Onsager's bound for 32 ions in an anisotropic harmonic trap

32 classical point ions move in three dimensions: 20 of kind A (charge q = 1) and 12 of kind B (charge q = 4). A pair at distance r has the energy qq′/r, and the trap gives each particle q(x² + 2y² + 2z²)/2. Enclose the lowest energy E₀.

Bounds are rounded outwards (lower ones down, upper ones up), and the balanced spring constants down. Gaps come from the printed bounds.

Onsager's idea is to smear each charge over a ball of radius a. By Newton's theorem that can only lower the repulsions, and it adds the self-energy 3q²/(5a). The result is a charged fluid, whose energy is convex in its density, so it can't lie below the fluid's equilibrium.

The fluid. A uniform ellipsoid with charge Q = 68 cancels the trap if its semi-axes have the product 3Q/5 = 204/5 and its depolarizing factors are 1/5, 2/5 and 2/5. The semi-axes X, Y, Z = 4.99588, 2.85775, 2.85775 balance spring constants of 0.99999, 1.99999, 1.99999, just below the true ones, which keeps the bound valid. Its energy is 0.9Q² R_F(X², Y², Z²) = 4161.6 × 0.28247904 ≈ 1175.5648, with Carlson's elliptic integral.

Smearing also raises a particle's trap energy by (1/2)qa². The two costs are least at a³ = (3/5)q, when the ball has the fluid's density, and then total 0.9q²/a. The table uses the unrounded a.
kind | a | cost each | cost in all
A | 0.8434 | 1.067068 | 21.3414
B | 1.3389 | 10.755371 | 129.0645
Subtracting 150.4059 gives E₀ ≥ 1025.15.

The best of 300 numerical descents gives 1025.15 ≤ E₀ ≤ 1027.29. Smearing adds 20.05 to each of its second moments Σqx², which the table compares with the fluid's.
axis | fluid's edge | farthest particle | fluid's moment | crystal's | smeared crystal's
x | 5.00 | 3.95 | 339.4 | 320.8 | 340.9
y | 2.86 | 2.30 | 111.1 | 91.84 | 111.9
z | 2.86 | 2.36 | 111.1 | 90.18 | 110.2

Overlapping balls account for 11.3% of the gap (uncertified, from unrounded values): 9 AA pairs within 1.69, the closest at 1.26 (0.5%); 67 AB pairs within 2.18, the closest at 1.79 (6.7%) and 22 BB pairs within 2.68, the closest at 2.19 (4.1%). The rest is the smeared crystal's energy above the fluid's. Relative to the correlation energy, 148.3, by which the crystal undercuts the 1175.5648 of the fluid, the gap is 1.4%. Other shapes, each at its best size, do no better:
smearing | lower bound | gap
hollow spheres | 1017.64 | 6.5%
Gaussian clouds | 1020.05 | 4.9%
balls of one radius, 1.232 | 1020.71 | 4.4%

By the virial theorem the trap holds a third of E₀, so in any ground state its energy is between 341.71 and 342.43.